Pairing of 32 active electrons in shells of a cubic grain: quasi-spin bounds

Above 13 frozen levels, the model keeps four levels at ε = 0, 2, 3, 6 (in model units), with room for Ω = 4, 6, 6, 6 time-reversed pairs. All 32 electrons are paired (seniority 0). With p_j pairs in level j, and S₊ = Σ S_j₊ creating a pair in any state,
H = 4 p₂ + 6 p₃ + 12 p₄ − G S₊S₋, G = 1.5.
Bound the lowest energy E in this sector.

Bounds are rounded outwards (lower ones down, upper ones up), and the terms that go into them to the safe side. Gaps come from the printed numbers, unless stated otherwise.

The levels are quasi-spins 2, 3, 3, 3, with S_j₊S_j₋ = p_j(Ω_j − p_j + 1). The Fermi sea p = (4, 6, 6, 0) gives E ≤ 60 − 1.5·(4·1 + 6·1 + 6·1) = 36. The total quasi-spin is ≤ 11, so its Casimir gives S₊S₋ ≤ 16·7 = 112 and E ≥ 60 − 1.5·112 = −108. The state φ that attains 112 fills each level to 8/11, and has energy (8/11)·132 − 168 ≤ −72.0.

Cauchy–Schwarz. Here the hole ordering S₊S₋ = S₋S₊ + 10 does better. With weights w = 0.18, 0.25, 0.27, 0.3 of sum 1, S₋S₊ ≤ Σ S_j₋S_j₊/w_j, so H ≥ Σ f_j(p_j) − 15 with convex f_j:
f₁ = −(1.5/0.18)(p + 1)(4 − p), increments −16.7, 0, 16.7, 33.3
f₂ = 4 p − (1.5/0.25)(p + 1)(6 − p), increments −20.0, −8.0, 4.0, 16.0, 28.0, 40.0
f₃ = 6 p − (1.5/0.27)(p + 1)(6 − p), increments −16.2, −5.1, 6.0, 17.1, 28.2, 39.3
f₄ = 12 p − (1.5/0.3)(p + 1)(6 − p), increments −8.0, 2.0, 12.0, 22.0, 32.0, 42.0
The 16 smallest increments end at 28.0 (next: 28.2) and give p = (3, 5, 4, 4), so E ≥ −33.34 − 16 − 31.56 − 2 − 15 ≥ −97.9.

Pair vibrations (RPA). Close the lowest three levels, with 16 pairs and energy 60. Let b = S_j₋/√Ω_j above and S_j₊/√Ω_j below. Then b†b is at most the number of excitations and [b, b†] ≤ 1, so Bogoliubov's sum of squares for true bosons, if stable, still bounds H from below. Give the bosons the coupling 0.17, and bound the other 1.33 of G by the Casimir. The modes solve
4/z + 6/(z − 4) + 6/(z − 6) + 6/(12 − z) = 1/0.17.
At z = 8.55 the left side is at most 0.468 + 1.319 + 2.353 + 1.740 < 1/0.17, so this chemical potential is stable, and the roots below that are ≤ 0.5, 4.69 and 8.55. Their shifts from the closed levels give the zero-point energy, so E ≥ 60 − (0.5 − 0) − (4.69 − 4) − (8.55 − 6) − 1.33·112 ≥ −92.7.

Two-level pieces. Write H as a sum of three pieces, each with one step of the spectrum and a share of G, so that E is at least the sum of their minima. With q pairs above level k, a piece is tridiagonal in q, for two quasi-spins that Perron–Frobenius makes maximal.
k | piece | quasi-spins | q | lowest ≥
1 | 4 q − 0.375 S₊S₋ | 2, 9 | 12 to 16 | 9.24
2 | 2 q − 0.285 S₊S₋ | 5, 6 | 6 to 12 | −15.18
3 | 6 q − 0.84 S₊S₋ | 8, 3 | 0 to 6 | −69.79
Piece 1 has diagonal (15, 20.5, 27.5, 36, 46) and off-diagonal −0.375·(√312, √420, √360, √192). Shifted by −9.24, its pivots are 5.76, 3.64, 2.05, 2.02, 23 > 0.
Piece 2 has diagonal (−2.82, −3.1, −2.24, −0.24, 2.9, 7.18, 12.6) and off-diagonal −0.285·(√420, √720, √864, √840, √660, √360). Shifted by 15.18, its pivots are 12.4, 9.32, 6.67, 4.41, 2.61, 1.83, 12 > 0.
Piece 3 has diagonal (−13.44, −24.24, −31.68, −35.76, −36.48, −33.84, −27.84) and off-diagonal −0.84·(√96, √300, √504, √624, √600, √396). Shifted by 69.79, its pivots are 56.4, 44.3, 33.3, 23.4, 14.5, 6.68, 0.12 > 0.
Summing all three, E ≥ −75.73.

Barta. No off-diagonal element of H is positive, so E is at least the least local energy Hψ/ψ of any ψ > 0. With the amplitude Π x_j^p_j on each placement of the 16 pairs, Hψ/ψ = Σ 2ε_j p_j − G[16 + (Σ p_j/x_j)(Σ (Ω_j − p_j) x_j)]. For x = 1, 0.898, 0.8475, 0.6959, the five lowest of the 80 fillings p and the highest are
(4, 6, 6, 0): 60 − 1.5·(16 + 17.76117·4.1754) ≥ −75.24
(4, 6, 0, 6): 96 − 1.5·(16 + 19.3035·5.085) ≥ −75.24
(0, 4, 6, 6): 124 − 1.5·(16 + 20.156·5.796) ≥ −75.24
(4, 0, 6, 6): 108 − 1.5·(16 + 19.7016·5.388) ≥ −75.23
(4, 5, 1, 6): 98 − 1.5·(16 + 19.37·5.1355) ≥ −75.22
(1, 6, 6, 3): 96 − 1.5·(16 + 19.07213·5.0877) ≥ −73.55
So E ≥ −75.24.

The projected BCS state (S₁₊ + 0.89 S₂₊ + 0.84 S₃₊ + 0.7 S₄₊)¹⁶|0⟩/16! has a squared norm of about 302, the t¹⁶ coefficient of (1 + t)⁴ (1 + 0.7921 t)⁶ (1 + 0.7056 t)⁶ (1 + 0.49 t)⁶. It has ⟨p⟩ ≈ 3.19, 4.53, 4.39, 3.90 and, from unrounded values, Σ 2ε_j⟨p_j⟩ ≤ 91.2181 and ⟨S₊S₋⟩ ≥ 110.44112, so E ≤ 91.2181 − 1.5·110.44112 ≤ −74.443. Barta's least and greatest local energies Hψ/ψ for a converged ψ > 0 (80 components, 20 ms) give −74.447 ≤ E ≤ −74.446, with ⟨p⟩ ≈ 3.19, 4.54, 4.39, 3.88. That upper bound is a gain of 110.446 on the sea, of which this projected state misses 0.0027%.

The column G = 1.5 gives the gap from each lower bound above to −74.446, as a share of that gain. The other two use their own gains, and retuned, unrounded bounds.
method | G = 0.375 | G = 1.5 | G = 6 | time
Casimir | 266% | 30% | 6.5% | <1 ms
Cauchy–Schwarz | 40% | 21% | 17% | 40 ms
bosons | 107% | 17% | 3.7% | 70 ms
two-level pieces | 27% | 1.2% | 0.062% | 40 ms
Barta | 31% | 0.72% | 0.034% | 40 ms